Which orbitals give the best lower bound from a few operators: 8 electrons in 6 orbitals of hydrogen thioperoxide

Hydrogen thioperoxide (H₂OS, SMILES OS). Bond lengths in Å: O–S 1.66; S–H4 1.35. We keep 8 electrons in 6 atom-centred combinations of RHF/6-31G* orbitals, and freeze the other 18. They are 1 = sp(O→S), 2 = sp(S→O), 3 = sp(S→H4), 4 = s(H4), 5 = sp(S), 6 = p(S).

Let a_p and b_p remove an up and a down electron from orbital p, and E_pq = a_p†a_q + b_p†b_q. Then H = Σ h_pq E_pq + ½ Σ (pq|rs) (E_pq E_rs − δ_qr E_ps) is defined by these rounded integrals, with h_pq = h_qp and (pq|rs) = (qp|rs) = (rs|pq). Any others are set to zero. That can drop small repulsion integrals. With that and the rounding, this H is only a model of the active space. Energies are in millihartree.
h11 = −3252, h22 = −3431, h33 = −3503, h44 = −2740, h55 = −3538, h66 = −3206, h12 = −442, h13 = −68, h14 = 18, h15 = −91, h16 = −4, h23 = −128, h24 = −35, h25 = −204, h34 = −363, h35 = −237, h36 = −4, h45 = −92, h46 = −1
(11|11) = 963, (11|22) = 442, (11|33) = 334, (11|44) = 250, (11|55) = 300, (11|66) = 317, (22|22) = 558, (22|33) = 487, (22|44) = 321, (22|55) = 466, (22|66) = 446, (33|33) = 614, (33|44) = 430, (33|55) = 463, (33|66) = 464, (44|44) = 782, (44|55) = 288, (44|66) = 317, (55|55) = 580, (55|66) = 464, (66|66) = 474
(12|12) = 20, (13|13) = 2, (15|15) = 4, (16|16) = 2, (23|23) = 47, (24|24) = 3, (25|25) = 66, (26|26) = 35, (34|34) = 16, (35|35) = 56, (36|36) = 45, (45|45) = 8, (46|46) = 3, (56|56) = 89
(11|12) = 19, (11|13) = −5, (11|14) = −2, (11|15) = −32, (11|23) = 34, (11|24) = 2, (11|25) = 66, (11|34) = −5, (11|35) = −5, (11|45) = 4, (22|12) = 37, (22|13) = 3, (22|14) = −4, (22|15) = 4, (22|23) = 25, (22|25) = 51, (22|34) = −2, (22|35) = 12, (22|45) = 7, (33|12) = 11, (33|13) = −3, (33|14) = −3, (33|15) = 4, (33|23) = 23, (33|25) = 2, (33|34) = 29, (33|35) = 62, (33|45) = −2, (44|12) = 4, (44|13) = −2, (44|14) = 2, (44|15) = 2, (44|23) = 16, (44|24) = −8, (44|25) = −9, (44|34) = 33, (44|35) = 51, (44|45) = −43, (55|13) = 4, (55|14) = −4, (55|15) = 10, (55|23) = −27, (55|24) = 6, (55|25) = −12, (55|34) = −15, (55|35) = −19, (55|45) = 21, (66|12) = 11, (66|14) = −3, (66|15) = 3, (66|23) = 8, (66|25) = 16, (66|34) = 2, (66|35) = 25, (66|45) = 4
(12|23) = 10, (12|25) = 19, (12|35) = −4, (13|23) = −2, (13|25) = −2, (15|23) = −4, (15|25) = −9, (15|35) = 3, (23|25) = 16, (23|34) = 5, (23|35) = 5, (23|45) = −5, (24|25) = 2, (24|35) = −5, (25|34) = −6, (25|35) = −24, (25|45) = 6, (26|36) = 10, (26|56) = 21, (34|35) = 16, (34|45) = −4, (35|45) = −15, (36|56) = 31, (46|56) = 2

E₀ is the lowest energy of this finite-basis H for 8 electrons with total spin 0. ⟨H⟩ is linear in the moments γ_pq = ⟨E_pq⟩ and Γ(pq|rs) = ⟨E_pq E_rs⟩ − δ_qr γ_ps, the spin-free one- and two-electron reduced density matrices (RDMs). As H is real, we can take the state to be real, with γ_pq = γ_qp and Γ(pq|rs) = Γ(rs|pq) = Γ(qp|sr). Minimizing ⟨H⟩ over all values of the moments that meet a chosen set of necessary conditions is a semidefinite program, and gives a lower bound (the variational 2-RDM method, or bootstrap).

Our operators are the excitations E_pq, the triplet excitations M_pq = √6 b_p†a_q, the singlet pairs S_pq = b_q a_p + b_p a_q, the triplet pairs T_pq = √6 a_q a_p, the hole pairs S† and T†, and c_p = √2 a_p and c†. The square roots only clear fractions. Averaging a state over all directions of its spin leaves γ and Γ unchanged, so we always do so, for trial states too. Then γ and Γ determine the averages of our operators' products. Normal ordering gives
⟨S_pq†S_rs⟩ = Γ(pr|qs) + Γ(ps|qr)
⟨T_pq†T_rs⟩ = Γ(pr|qs) − Γ(ps|qr)
For holes, add 2δ_pq w_rs + 2δ_rs w_pq − δ_ps w_rq − δ_rq w_ps to each Γ(pq|rs), where w = δ − γ.

The N-representability conditions that we impose are:
- Sum rules, two for the number of electrons and one for the total spin: Σ γ_pp = 8, Σ_r Γ(pq|rr) = 7γ_pq and Σ_r Γ(pr|rq) = −2γ_pq.
- Box bounds: 0 ≤ γ_pp ≤ 2, 0 ≤ Γ(pp|qq) ≤ 4, and any other γ is within ±1 and Γ within ±2.
- ⟨A†A⟩ ≥ 0 for each single operator A above.
- The square O†O has ⟨O†O⟩ ≥ 0 for every real combination O of the operators in a chosen basis, so that their moment matrix ⟨A†B⟩ is positive semidefinite. It has a block for each type of operator, and the constant 1 counts as type E. Complete blocks give the P (S, T), Q (S†, T†) and G (E, M) conditions.

This H is small enough to diagonalize, so we do that first. To make a trial state, we take the main kets of the exact lowest state, and optimize and round their amplitudes. This trial state, which we don't normalize, gives an upper bound. In its kets, pq creates the singlet pair a_p†b_q† + a_q†b_p†, and pp creates a_p†b_p†.
ψ = 100|11 34 55 66⟩ + 91|11 33 55 66⟩ + 84|12 34 55 66⟩ + 74|11 44 55 66⟩ + 73|12 33 55 66⟩ + 64|12 44 55 66⟩ + 45|22 34 55 66⟩ + 38|22 33 55 66⟩ + 36|22 44 55 66⟩ − 11|14 33 55 66⟩ + 8|13 44 55 66⟩ − 6|11 22 34 66⟩ − 6|24 33 55 66⟩ − 5|11 22 33 66⟩ − 5|11 33 44 66⟩ − 4|11 22 44 66⟩ − 4|11 33 45 66⟩ − 4|12 33 44 66⟩ − 4|13 22 55 66⟩ − 4|14 22 55 66⟩ + 4|23 44 55 66⟩ − 3|11 22 33 55⟩ − 3|11 22 34 55⟩ + 3|11 23 55 66⟩ − 3|11 24 33 66⟩ + 3|11 24 55 66⟩ − 3|11 25 33 66⟩ − 3|12 33 45 66⟩ + 3|14 22 33 66⟩ − 3|15 22 44 66⟩ + 2|11 23 44 66⟩ − 2|11 25 34 66⟩ − 2|11 35 44 66⟩ − 2|12 33 44 55⟩ − 2|12 35 44 66⟩ − 2|13 22 44 66⟩ − 2|15 22 34 66⟩ − 2|22 33 44 66⟩
Its energy is U ≈ −16742.887, and its correlation energy, counted from the determinant of its most occupied natural orbitals, is 34. The orbitals hold 1.31, 0.69, 1.07, 0.94, 1.99 and 2.00 electrons. By the gap we mean U minus the lower bound, and by a gain or loss a rise or fall of the lower bound. We also solve with complete blocks beforehand, and use that bound and E₀ to judge our progress and decide when to stop.

We start with these operators in the basis:
Complete blocks: E, M
The bound is then −16762.83.

A complete block is the same condition in any orbitals, but a few operators are not, and nor are the box bounds. We add up to 13 operators in these orbitals, and then start again in localized orbitals that span the same space. To set that budget, we made a first run in each set of orbitals, not shown here. Each could go past 13 operators while its gap was still large, but had to stop once it had 25 or more. They added 13 and 13 respectively. We took the smallest number, but at least 13. At each step we look for single operators or small groups that would rule out the current minimizer, and shortlist them, mainly by cheap estimates that use ψ. We try each candidate by solving again, and keep the one that raises the bound most per operator. Those that we show or work through are picked afterwards: the winner, and a sample that favours large gains and violations. Choices are made before rounding, and ties or very near ties are broken arbitrarily. Gains, losses and computed bounds follow from the rounded gaps, so a very small gain or loss shows as zero. Moments, matrix entries, weights and other diagnostics are each rounded from unrounded values, so they can disagree in the last digits, or show as zero when small. Numbers are computed in floating point unless they are called proved. Proved bounds are rounded outwards, and the windows between them come from the printed numbers, as do percentages. By the minimizer we mean the optimal moments, taken near their analytic centre if they aren't unique.

Step 1. The gap is 19.94. We try 13 candidates, and show 10.
(a) The minimizer has Γ(16|16) = −0.07 (−0.01 in ψ; coefficient 2 in ⟨H⟩, counting every term with this moment) and Γ(36|36) = −0.08 (−0.01 in ψ; coefficient 45 in ⟨H⟩). For A = S55†, B = S66†, C = S11† and D = S33†,
⟨A†A⟩ = 4 − 4γ55 + 2Γ(55|55) = 0.02
⟨A†B⟩ = 2Γ(56|56) = −0.03, ⟨B†B⟩ = 4 − 4γ66 + 2Γ(66|66) = 0
⟨A†C⟩ = 2Γ(15|15) = −0.13, ⟨B†C⟩ = 2Γ(16|16) = −0.13, ⟨C†C⟩ = 4 − 4γ11 + 2Γ(11|11) = 0.25
⟨A†D⟩ = 2Γ(35|35) = −0.18, ⟨B†D⟩ = 2Γ(36|36) = −0.16, ⟨C†D⟩ = 2Γ(13|13) = −0.18, ⟨D†D⟩ = 4 − 4γ33 + 2Γ(33|33) = 0.63
So O = A + B + 0.8C + 0.6D has ⟨O†O⟩ = −0.65, against 0.31 in ψ.
Adding S11†, S33†, S55† and S66† gains 8.33.
(b) The minimizer has γ11 = 1.318 (1.306 in ψ). For A = S11† and B = S12†,
⟨A†A⟩ = 4 − 4γ11 + 2Γ(11|11) = 0.253
⟨A†B⟩ = −2γ12 + 2Γ(11|12) = −0.552, ⟨B†B⟩ = 2 − γ11 − γ22 + Γ(11|22) + Γ(12|21) = 1.09
So O = A + 0.5B has ⟨O†O⟩ = −0.027, against 0.0036 in ψ.
Adding S11† and S12† gains 3.76.
(c) The minimizer has γ11 = 1.318 (1.306 in ψ) and γ22 = 0.705 (0.694 in ψ). For A = T12† and B = T23†,
⟨A†A⟩ = 6 − 3γ11 − 3γ22 + Γ(11|22) − Γ(12|21) = 0
⟨A†B⟩ = 3γ13 + Γ(12|23) − Γ(13|22) = 0.20, ⟨B†B⟩ = 6 − 3γ22 − 3γ33 + Γ(22|33) − Γ(23|32) = 1.81
So O = A − 0.1B has ⟨O†O⟩ = −0.022, against 0.0009 in ψ.
Adding T12† and T23† gains 1.82.
Gains from other candidates: S22, S34, S44 and S55 → 0.69; S11†, S33†, S34† and S55† → 5.47; S11†, S33† and S55† → 4.38; S11†, S33† and S66† → 2.86; S22†, S33† and S55† → 4.72; T12† and T14† → 1.59; T12† and T24† → 1.62.
We keep S11†, S33†, S55† and S66†.

The dual solution is a certificate: it writes ⟨H⟩ as the bound plus nonnegative terms, such as weighted squares. A term's slack is its value in ψ, so the slacks add up to the gap and show where the bound, or ψ, falls short. In a tight certificate, an operator's square can therefore have a large weight only if the operator nearly annihilates ψ. A certificate's split into squares isn't unique, so squares that we quote in different places can come from different splits. In tables, O combines the new operators, and perhaps some already in the basis, so that its square has a negative average at the minimizer.

Step 2. The gap is 11.61. We try 24 candidates, and show 10.
Slack in each block or other part of the certificate, leaving out any that rounds to zero: single operators 0.2, E 5.5, M 4.3, S† 1.6.
Terms with most slack, taking at most one from each block: the square of E11 + 0.57 E23 − 0.43 E55 − 0.73 + … with weight 106 has 2.0; the square of S55† + 0.72 S66† + 0.34 S11† + 0.22 S33† with weight 58 has 1.5; the square of M52 + 0.62 M32 − 0.62 M51 − 0.6 M53 + … with weight 20 has 1.5.
The off-diagonal moments that lower the minimizer's energy most, relative to ψ, are Γ(23|23) = −0.05 (0.00 in ψ; coefficient 47 in ⟨H⟩), Γ(25|25) = −0.079 (−0.046 in ψ; coefficient 66 in ⟨H⟩) and Γ(26|26) = −0.07 (−0.02 in ψ; coefficient 35 in ⟨H⟩).
add | O | ⟨O†O⟩ | in ψ | gain
S12† | S11† + 0.5 S12† | −0.019 | 0.0036 | 1.70
S12†, S22† | S55† + 0.9 S12† + 0.8 S22† | −0.059 | 0.0057 | 3.70
S12†, S22†, S34† | S55† + 0.8 S12† + 0.8 S22† − 0.1 S34† | −0.068 | 0.014 | 4.65
S22† | S11† − 0.8 S55† − 0.5 S22† | −0.039 | 0.0061 | 1.23
S24† | S55† − S66† + 0.2 S24† | −0.018 | 0.018 | 0.66
S34† | S33† + 0.9 S55† + 0.7 S34† + 0.4 S11† | −0.057 | 0.027 | 0.73
S44† | S55† − 0.9 S66† + 0.6 S33† − 0.5 S44† | −0.010 | 0.0044 | 0.04
S45† | S45† + S66† + 0.2 S11† | −0.019 | 0.0092 | 0.31
T12†, T13† | T12† + 0.1 T13† | −0.018 | 0.0008 | 1.33
T12†, T23† | T12† − 0.1 T23† | −0.019 | 0.0009 | 1.23
We keep S12† and S22†. The operator S22† + 1.4 S12† puts an electron into the bonding combination of sp(S→O) and sp(O→S), φ2 + 1.4φ1 (where φ_p is orbital p), which already holds 1.97 electrons. So its square averages to only 0.060 in ψ, against 1.5 for S22† alone. The new certificate has S22† in the square of S11† + 0.94 S12† + 0.48 S55† + 0.39 S22† + …, with weight 133, and its cross terms with S22† supply −192 of the coefficient −884 of γ12 in ⟨H⟩.

Step 3. The gap is 7.91. We try 21 candidates, and show 7.
(a) The minimizer has Γ(35|35) = −0.039 (−0.022 in ψ; coefficient 56 in ⟨H⟩) and Γ(23|23) = −0.04 (0.00 in ψ; coefficient 47 in ⟨H⟩). For A = S33†, B = S55†, C = S34† and D = S22†,
⟨A†A⟩ = 4 − 4γ33 + 2Γ(33|33) = 0.667
⟨A†B⟩ = 2Γ(35|35) = −0.079, ⟨B†B⟩ = 4 − 4γ55 + 2Γ(55|55) = 0.019
⟨A†C⟩ = −2γ34 + 2Γ(33|34) = −0.895, ⟨B†C⟩ = 2Γ(35|45) = 0.091, ⟨C†C⟩ = 2 − γ33 − γ44 + Γ(33|44) + Γ(34|43) = 1.195
⟨A†D⟩ = 2Γ(23|23) = −0.082, ⟨B†D⟩ = 2Γ(25|25) = −0.11, ⟨C†D⟩ = 2Γ(23|24) = −0.09, ⟨D†D⟩ = 4 − 4γ22 + 2Γ(22|22) = 1.53
So O = A + 0.8B + 0.7C + 0.2D has ⟨O†O⟩ = −0.045, against 0.038 in ψ.
Adding S34† gains 0.95.
(b) The minimizer has Γ(55|66) = 3.965 (3.985 in ψ) and γ23 = 0.073 (0.068 in ψ; coefficient −256 in ⟨H⟩). For A = T56†, B = T26† and C = T36†,
⟨A†A⟩ = 6 − 3γ55 − 3γ66 + Γ(55|66) − Γ(56|65) = 0
⟨A†B⟩ = −3γ25 + Γ(25|66) − Γ(26|65) = 0.009, ⟨B†B⟩ = 6 − 3γ22 − 3γ66 + Γ(22|66) − Γ(26|62) = 0.003
⟨A†C⟩ = −3γ35 + Γ(35|66) − Γ(36|65) = 0.007, ⟨B†C⟩ = −3γ23 + Γ(23|66) − Γ(26|63) = −0.005, ⟨C†C⟩ = 6 − 3γ33 − 3γ66 + Γ(33|66) − Γ(36|63) = 0.005
So O = A − 0.8B − 0.7C has ⟨O†O⟩ = −0.025, against 0.0005 in ψ.
Adding T26†, T36† and T56† gains 0.55.
Gains from other candidates: S23† → 0.77; S24† → 0.65; S35† → 0.42; S44† → 0.05; S45† → 0.12.
We keep S34†, which puts a singlet pair into sp(S→H4) and s(H4). The operator S34† + 1.1 S33† puts an electron into the bonding combination of s(H4) and sp(S→H4), φ4 + 1.1φ3, which already holds 1.98 electrons. So its square averages to only 0.036 in ψ, against 1.2 for S34† alone. The new certificate has S34† in the square of S33† + 0.76 S55† + 0.69 S34† − 0.12 S12† + …, with weight 43, and its cross terms with S34† supply −120 of the coefficient −726 of γ34 in ⟨H⟩.

Step 4. The gap is 6.96. We try 19 candidates.
Terms with most slack: the square of S66† + 0.92 S55† + 0.68 S33† + 0.39 S11† + … with weight 45 has 0.9; the square of E55 − 0.86 E23 − 0.8 E53 − 0.69 + … with weight 34 has 0.9.
Off the diagonal, the energy is lowered most by γ23 = 0.073 (0.068 in ψ; coefficient −256 in ⟨H⟩), Γ(23|32) = −0.388 (−0.362 in ψ; coefficient 47 in ⟨H⟩), Γ(33|35) = 0.012 (0.021 in ψ; coefficient 124 in ⟨H⟩) and Γ(36|36) = −0.030 (−0.006 in ψ; coefficient 45 in ⟨H⟩).
As a check, we then solve for each operator not yet in block S†, with these gains: S13† → 0.31; S14† → 0.42; S15† → 0.47; S16† → 0.00; S23† → 0.55; S24† → 0.39; S25† → 0.51; S26† → 0.00; S35† → 1.01; S36† → 0.00; S44† → 0.41; S45† → 0.35; S46† → 0.00; S56† → 0.00.
The best of these is also the best of our candidates. We keep S35†, which puts a singlet pair into sp(S→H4) and sp(S). Since S35† puts an electron into the nearly full sp(S), it nearly annihilates ψ, and its square averages to only 0.0023 there. The new certificate has S35† in the square of S55† + 0.6 S35† + 0.5 S66† + 0.46 S33† + …, with weight 80, and its cross terms with S35† supply −282 of the coefficient −474 of γ35 in ⟨H⟩.

Step 5. The gap is 5.95. We try 19 candidates, and show 7.
add | O | ⟨O†O⟩ | in ψ | gain
S14† | S66† − 0.8 S55† + 0.2 S14† | −0.015 | 0.011 | 0.65
S23† | S66† − 0.9 S55† + 0.2 S23† | −0.017 | 0.015 | 0.72
S25† | S25† + 0.8 S66† + 0.1 S33† | −0.0063 | 0.0073 | 0.17
S44† | S44† + 0.9 S66† + 0.8 S34† + 0.1 S22† | −0.027 | 0.017 | 0.34
T12†, T13† | T12† + 0.13 T13† | −0.0047 | 0.00010 | 0.27
T12†, T23† | T12† − 0.1 T23† | −0.0038 | 0.00093 | 0.19
T25†, T45† | T25† + 0.8 T45† | −0.011 | 0.0029 | 0.13
We keep S23†, which puts a singlet pair into sp(S→O) and sp(S→H4).

Step 6. The gap is 5.23. We try 17 candidates, and show 6.
Slack by part: E 2.5, M 1.2, S† 1.5.
add | O | ⟨O†O⟩ | in ψ | gain
S13† | S55† − 0.4 S13† − 0.4 S23† − 0.1 S12† + 0.05 S33† | −0.0022 | 0.0053 | 0.08
S24† | S66† − 0.23 S24† − 0.2 S23† − 0.06 S34† + 0.05 S22† | −0.0013 | 0.0067 | 0.04
S25† | S25† + 0.9 S66† + 0.1 S33† | −0.014 | 0.0071 | 0.41
S44† | S44† + 0.9 S66† + 0.8 S34† − 0.1 S12† | −0.025 | 0.015 | 0.34
T12†, T13† | T12† + 0.13 T13† | −0.0034 | 0.00010 | 0.25
T12†, T15†, T23† | T12† + 0.4 T15† − 0.1 T23† | −0.0051 | 0.0015 | 0.31
We keep S25†, which puts a singlet pair into sp(S→O) and sp(S). Since S25† puts an electron into the nearly full sp(S), it nearly annihilates ψ, and its square averages to only 0.0027 there. The new certificate has S25† in the square of S25† + 0.91 S22† + 0.84 S12† − 0.34 S35† + …, with weight 28, and its cross terms with S25† supply −19 of the coefficient −54 of Γ(23|55) in ⟨H⟩.

Steps 7 to 9, showing only what we keep:
step | gap | add | O | ⟨O†O⟩ | in ψ | gain
7 | 4.82 | S14† | S55† − 0.4 S14† + 0.2 S11† + 0.2 S23† + 0.14 S33† | −0.0056 | 0.0068 | 0.31
8 | 4.51 | S13† | S55† − 0.6 S13† − 0.56 S23† − 0.1 S12† | −0.0065 | 0.0085 | 0.24
9 | 4.27 | S44† | S44† + S66† + 0.8 S34† + 0.2 S11† | −0.025 | 0.016 | 0.15

With 13 operators added, the bound is −16747.01 and the gap is 4.12.

The sum-of-squares certificate for the conditions that we chose, rounded to rational numbers and verified in exact arithmetic, proves E₀ ≥ −16747.02. These are some of its main squares:
weight | operator | slack
205 | M55 + 0.43 M33 + 0.43 M22 + 0.42 M44 + … | 0.12
162 | S12† + 0.66 S22† + 0.4 S11† + 0.2 S23† + … | 0.12
100 | M22 + 0.74 M12 + 0.42 M11 + 0.24 M33 + … | 0.18
The sum M33 + M44 is √6 times the spin-lowering operator of sp(S→H4) and s(H4) together, whose spins largely cancel: its square averages to 0.024 in ψ, against 1.8 for M33 alone.

With the trial state, we have proved −16747.02 ≤ E₀ ≤ −16742.88, a window of 4.14, or 12% of ψ's correlation energy. Our earlier diagonalization gave E₀ ≈ −16744.19, so the lower bound is off by 2.83 and the upper by 1.31.

Now take localized orbitals. In terms of the first set of orbitals χ, they are:
1 = σ(O–S) ≈ 0.81χ1 + 0.58χ2 − 0.05χ4
2 = σ(S–H4) ≈ 0.73χ3 + 0.68χ4
3 = sp(S) ≈ χ5
4 = p(S) ≈ χ6
5 = σ*(O–S) ≈ 0.58χ1 − 0.82χ2 + 0.06χ3
6 = σ*(S–H4) ≈ −0.08χ1 + 0.68χ3 − 0.73χ4
The integrals are rounded afresh, so E₀ may change a little:
h11 = −3731, h22 = −3516, h33 = −3538, h44 = −3206, h55 = −2950, h66 = −2729, h12 = −127, h13 = −192, h14 = −3, h15 = 225, h16 = −39, h23 = −242, h24 = −4, h25 = 44, h26 = −355, h35 = 103, h36 = −91, h45 = −3, h46 = −1, h56 = 10
(11|11) = 750, (11|22) = 339, (11|33) = 356, (11|44) = 371, (11|55) = 567, (11|66) = 342, (22|22) = 638, (22|33) = 366, (22|44) = 398, (22|55) = 361, (22|66) = 548, (33|33) = 580, (33|44) = 464, (33|55) = 413, (33|66) = 382, (44|44) = 474, (44|55) = 392, (44|66) = 383, (55|55) = 507, (55|66) = 358, (66|66) = 523
(12|12) = 9, (13|13) = 16, (14|14) = 13, (15|15) = 147, (16|16) = 11, (23|23) = 18, (24|24) = 27, (25|25) = 18, (26|26) = 133, (34|34) = 89, (35|35) = 57, (36|36) = 44, (45|45) = 23, (46|46) = 21, (56|56) = 20
(11|12) = 23, (11|13) = 30, (11|15) = 121, (11|16) = −13, (11|23) = 4, (11|25) = −27, (11|26) = 60, (11|35) = −75, (11|56) = −41, (22|15) = −57, (22|16) = 26, (22|23) = 35, (22|25) = −12, (22|26) = −37, (22|35) = 14, (22|36) = 67, (22|56) = −6, (33|15) = −78, (33|16) = −4, (33|25) = 16, (33|26) = 87, (33|35) = 14, (33|36) = −29, (33|56) = 26, (44|12) = 7, (44|13) = 12, (44|15) = −64, (44|16) = 8, (44|23) = 22, (44|25) = −3, (44|26) = 74, (44|35) = −10, (44|36) = 14, (55|12) = 11, (55|13) = 14, (55|15) = 48, (55|16) = −9, (55|23) = 12, (55|25) = −9, (55|26) = 67, (55|35) = −34, (55|36) = 3, (55|56) = −16, (66|13) = 5, (66|15) = −49, (66|16) = 20, (66|23) = 16, (66|25) = −8, (66|26) = −49, (66|36) = 42
(12|13) = 3, (12|16) = 6, (12|25) = −11, (12|26) = 11, (12|35) = −7, (12|56) = −10, (13|15) = −13, (13|23) = −5, (13|25) = −5, (13|26) = 4, (13|35) = −26, (13|36) = −7, (13|56) = −3, (14|24) = 5, (14|34) = 11, (14|45) = −16, (14|46) = 4, (15|16) = −21, (15|23) = −6, (15|25) = −4, (15|26) = −20, (15|35) = −11, (15|56) = −17, (16|25) = −9, (16|26) = −5, (16|36) = 7, (16|56) = −8, (23|25) = 3, (23|26) = 17, (23|35) = 13, (23|36) = 23, (24|34) = 25, (24|45) = −6, (24|46) = 21, (25|35) = 12, (25|56) = 16, (26|35) = −5, (26|36) = −12, (34|45) = −16, (34|46) = 20, (35|36) = 19, (35|56) = 10, (36|56) = −6, (45|46) = −5

As before, we first diagonalize H, solve with complete blocks, and make a trial state:
ψ = 500|11 22 33 44⟩ − 49|11 33 44 66⟩ − 48|22 33 44 55⟩ − 19|11 22 44 55⟩ − 13|11 22 44 66⟩ − 11|11 23 44 66⟩ − 11|13 22 44 55⟩ − 10|11 22 33 55⟩ − 8|11 22 33 66⟩ − 8|11 22 44 56⟩ + 6|22 33 44 56⟩ + 5|33 44 55 66⟩ + 4|11 22 33 45⟩ − 4|11 33 44 55⟩ − 4|12 33 44 56⟩ − 4|15 22 33 44⟩ + 3|11 22 33 56⟩ − 3|11 22 35 44⟩ + 3|11 25 33 44⟩ − 3|12 33 44 55⟩ − 3|12 33 44 66⟩ + 2|11 23 44 55⟩ + 2|11 26 35 44⟩ − 2|11 33 44 56⟩ + 2|11 44 55 66⟩ + 2|13 22 44 66⟩ − 2|22 33 44 66⟩ + |15 26 33 44⟩ + |22 44 55 66⟩
Its energy is U ≈ −16742.442, and its correlation energy, counted from its first ket, is 34. The orbitals hold 1.98, 1.98, 1.99, 2.00, 0.03 and 0.02 electrons.

With the same starting basis, the bound is −16759.03.

Step 1. The gap is 16.59. We try 12 candidates, and show 9.
Slack by part: single operators 0.7, E 9.7, M 6.2.
Off the diagonal, the energy is lowered most by Γ(26|26) = −0.24 (−0.19 in ψ; coefficient 133 in ⟨H⟩), Γ(35|35) = −0.19 (−0.07 in ψ; coefficient 57 in ⟨H⟩), Γ(36|36) = −0.18 (−0.05 in ψ; coefficient 44 in ⟨H⟩) and Γ(15|15) = −0.219 (−0.189 in ψ; coefficient 147 in ⟨H⟩).
add | O | ⟨O†O⟩ | in ψ | gain
S11, S22, S55, S66 | S55 + S66 + 0.2 S11 + 0.2 S22 | −0.18 | 0.10 | 0.91
S11†, S22†, S55† | S11† + 0.8 S22† + 0.2 S55† | −0.15 | 0.065 | 2.91
S11†, S22†, S55†, S66† | S11† + S22† + 0.2 S55† + 0.2 S66† | −0.36 | 0.075 | 5.44
S11†, S55† | S11† + 0.1 S55† | −0.037 | 0.0013 | 2.50
S22†, S66† | S22† + 0.1 S66† | −0.019 | 0.0005 | 1.31
S44†, S55† | S44† + 0.1 S55† | −0.019 | 0.027 | 0.26
S44†, S66† | S44† + 0.1 S66† | −0.016 | 0.030 | 0.22
T25†, T35† | T35† + 0.7 T25† | −0.025 | 0.015 | 0.53
T25†, T35†, T36† | T35† + 0.6 T25† + 0.3 T36† | −0.026 | 0.0089 | 0.80
We keep S11†, S22†, S55† and S66†. To see why S22† and S66† go together, note that S22†|11 33 44 66⟩ = S66†|11 22 33 44⟩. These kets have amplitudes −49 and 500 in ψ, so they cancel in S22† + 0.098 S66†. Its square averages to 0.00045 in ψ, against 0.038 for S22† alone. The new certificate has S66† in the square of S22† + 0.11 S66† + 0.06 S11† + 0.03 S55†, with weight 154, and its cross terms with S66† supply 69 of the coefficient 133 of Γ(26|26) in ⟨H⟩.

Step 2. The gap is 11.15. We try 23 candidates, and show 9.
(a) The minimizer has Γ(35|35) = −0.155 (−0.07 in ψ; coefficient 57 in ⟨H⟩), Γ(13|13) = −0.001 (0.007 in ψ; coefficient 16 in ⟨H⟩), Γ(33|33) = 1.980 (1.991 in ψ), γ11 = 1.975, γ33 = 1.986, γ55 = 0.04, Γ(11|11) = 1.970, Γ(15|15) = −0.202 and Γ(55|55) = 0.04. For O = S33† + 0.9 S11† + 0.2 S55†,
⟨O†O⟩ = [4 − 4γ33 + 2Γ(33|33)] + 0.81[4 − 4γ11 + 2Γ(11|11)] + 0.04[4 − 4γ55 + 2Γ(55|55)] + 3.6Γ(13|13) + 0.8Γ(35|35) + 0.72Γ(15|15) = 0.016 + 0.032 + 0.157 − 0.004 − 0.124 − 0.145 = −0.068, against 0.026 in ψ.
Adding S33† gains 2.80.
(b) The minimizer has γ55 = 0.040 (0.026 in ψ) and γ66 = 0.036 (0.024 in ψ). For A = T35† and B = T36†,
⟨A†A⟩ = 6 − 3γ33 − 3γ55 + Γ(33|55) − Γ(35|53) = 0
⟨A†B⟩ = −3γ56 + Γ(33|56) − Γ(35|63) = −0.014, ⟨B†B⟩ = 6 − 3γ33 − 3γ66 + Γ(33|66) − Γ(36|63) = 0.006
So O = A + 0.8B has ⟨O†O⟩ = −0.019, against 0.0064 in ψ.
Adding T35† and T36† gains 0.45.
(c) The minimizer has Γ(46|46) = −0.124 (−0.03 in ψ; coefficient 21 in ⟨H⟩), Γ(24|24) = −0.010 (0.003 in ψ; coefficient 27 in ⟨H⟩), γ22 = 1.972, γ44 = 1.991, γ66 = 0.04, Γ(22|22) = 1.970, Γ(26|26) = −0.218, Γ(44|44) = 1.991 and Γ(66|66) = 0.03. For O = S22† + S44† + 0.2 S66†,
⟨O†O⟩ = [4 − 4γ22 + 2Γ(22|22)] + [4 − 4γ44 + 2Γ(44|44)] + 0.04[4 − 4γ66 + 2Γ(66|66)] + 4Γ(24|24) + 0.8Γ(26|26) + 0.8Γ(46|46) = 0.052 + 0.018 + 0.156 − 0.040 − 0.174 − 0.099 = −0.087, against 0.033 in ψ.
Adding S44† gains 1.52.
Gains from other candidates: S12† → 0.19; S13† → 0.18; S15† → 0.27; S23† → 0.43; S33† and S44† → 5.24; T25†, T35† and T36† → 1.08.
We keep S33†, which puts a singlet pair into sp(S).

Step 3. The gap is 8.35. We try 21 candidates, and show 8.
Off the diagonal, the energy is lowered most by Γ(22|36) = −0.022 (0.000 in ψ; coefficient 134 in ⟨H⟩), Γ(26|33) = −0.014 (−0.001 in ψ; coefficient 174 in ⟨H⟩) and Γ(35|35) = −0.11 (−0.07 in ψ; coefficient 57 in ⟨H⟩).
add | O | ⟨O†O⟩ | in ψ | gain
S12† | S12† − 0.9 S33† − 0.06 S55† − 0.06 S66† | −0.015 | 0.010 | 0.16
S13† | S13† + S22† + 0.1 S66† | −0.024 | 0.0010 | 0.36
S23† | S11† + S23† + 0.1 S55† | −0.040 | 0.0028 | 0.91
S26† | S11† + S26† + 0.1 S55† | −0.015 | 0.0015 | 0.06
S44† | S44† + 0.9 S22† + 0.2 S66† | −0.077 | 0.039 | 2.44
S56† | S33† − 0.8 S11† + 0.1 S56† | −0.013 | 0.013 | 0.87
T15†, T35†, T36† | T35† + 0.7 T36† + 0.6 T15† | −0.016 | 0.0065 | 0.26
T25†, T35†, T36† | T35† + 0.5 T36† + 0.4 T25† | −0.018 | 0.0031 | 0.71
We keep S44†, which puts a singlet pair into p(S).

Step 4. The gap is 5.91. We try 21 candidates, and show 8.
Slack by part: single operators 0.3, E 3.1, M 2.1, S† 0.4.
Terms with most slack: the square of E11 + 0.97 E31 − 0.9 E33 − 0.78 E56 + … with weight 37 has 1.0; the square of M35 + 0.85 M36 + 0.42 M22 + 0.42 M25 + … with weight 31 has 0.6.
Off the diagonal, the energy is lowered most by Γ(22|36) = −0.020 (0.000 in ψ; coefficient 134 in ⟨H⟩), γ16 = 0.023 (0.000 in ψ; coefficient −78 in ⟨H⟩), Γ(26|33) = −0.010 (−0.001 in ψ; coefficient 174 in ⟨H⟩) and Γ(35|35) = −0.103 (−0.075 in ψ; coefficient 57 in ⟨H⟩).
add | O | ⟨O†O⟩ | in ψ | gain
S13† | S22† + 0.9 S13† + 0.1 S66† | −0.019 | 0.0007 | 0.42
S15† | S15† + 0.9 S11† + 0.08 S55† | −0.0050 | 0.0017 | 0.19
S23† | S11† + S23† + 0.1 S55† | −0.037 | 0.0028 | 1.06
S26† | S11† + S26† + 0.1 S55† | −0.014 | 0.0015 | 0.10
S56† | S33† − 0.6 S11† + 0.1 S56† + 0.04 S66† | −0.014 | 0.0082 | 0.75
T15†, T16† | T15† − 0.3 T16† | −0.0042 | 0.0031 | 0.40
T15†, T35†, T36† | T35† + 0.7 T36† + 0.6 T15† | −0.017 | 0.0065 | 0.34
T25†, T35†, T36† | T35† + 0.5 T36† + 0.4 T25† | −0.018 | 0.0031 | 0.92
We keep S23†, which puts a singlet pair into σ(S–H4) and sp(S). The operator S23† + 0.3 S22† puts an electron into the combination of orbitals φ3 + 0.3φ2, which already holds 1.99 electrons. So its square averages to only 0.00045 in ψ, against 0.0020 for S23† alone. The new certificate has S23† in the square of S33† + 0.91 S11† + 0.71 S22† + 0.58 S23† + 0.18 S55† + …, with weight 44, and its cross terms with S23† supply 19 of the coefficient 24 of Γ(25|35) in ⟨H⟩.

Step 5. The gap is 4.85. We try 20 candidates, and show 7.
add | O | ⟨O†O⟩ | in ψ | gain
S12† | S12† + S44† − 0.7 S33† | −0.016 | 0.0065 | 0.18
S12†, S56† | S12† − S33† + S44† − 0.1 S56† | −0.050 | 0.0063 | 1.29
S15† | S15† − 0.9 S22† − 0.1 S66† | −0.010 | 0.0022 | 0.23
S26† | S11† + S26† + 0.1 S55† | −0.012 | 0.0015 | 0.07
S56† | S33† − 0.6 S11† + 0.1 S56† | −0.013 | 0.0093 | 0.85
T25†, T35†, T36† | T35† + 0.7 T36† + 0.2 T25† | −0.016 | 0.0026 | 0.53
T35†, T36† | T35† + 0.8 T36† | −0.015 | 0.0064 | 0.31
We keep S56†, which puts a singlet pair into σ*(O–S) and σ*(S–H4).

Steps 6 to 10, showing only what we keep:
step | gap | add | O | ⟨O†O⟩ | in ψ | gain
6 | 4.00 | S12† | S12† + 0.8 S44† − 0.7 S33† − 0.1 S56† | −0.022 | 0.0066 | 0.44
7 | 3.56 | S13† | S13† + S22† + 0.1 S66† | −0.021 | 0.0010 | 0.32
8 | 3.24 | S15† | S15† − 0.8 S22† − 0.09 S66† | −0.0055 | 0.0021 | 0.16
9 | 3.08 | S26† | S26† + 0.9 S11† + 0.1 S55† | −0.018 | 0.0020 | 0.19
10 | 2.891 | S35† | S26† − 0.8 S35† | −0.0039 | 0.0016 | 0.100

With 13 operators added, the bound is −16745.233 and the gap is 2.791.

The sum-of-squares certificate for the conditions that we chose, rounded to rational numbers and verified in exact arithmetic, proves E₀ ≥ −16745.233. These are some of its main squares:
weight | operator | slack
247 | E15 − 0.15 E16 + 0.13 E11 − 0.17 + … | 0.13
224 | E26 − 0.27 E22 − 0.26 E66 + 0.3 + … | 0.19
122 | S11† + 0.33 S15† − 0.17 S13† + 0.1 S55† + … | 0.06

With the trial state, we have proved −16745.233 ≤ E₀ ≤ −16742.442, a window of 2.791, or 8.2% of ψ's correlation energy. Our earlier diagonalization gave E₀ ≈ −16742.650, so the lower bound is off by 2.583 and the upper by 0.208.

Each set of orbitals has its own trial state, and complete blocks would leave them gaps of 2.459 and 1.465. So to compare them, we give how far each gap is above that:
operators added, at most | atom-centred orbitals | localized orbitals
0 | 17.48 | 15.12
3 | 17.48 | 15.12
5 | 9.15 | 6.88
8 | 3.49 | 2.53
10 | 2.36 | 1.77
13 | 1.66 | 1.326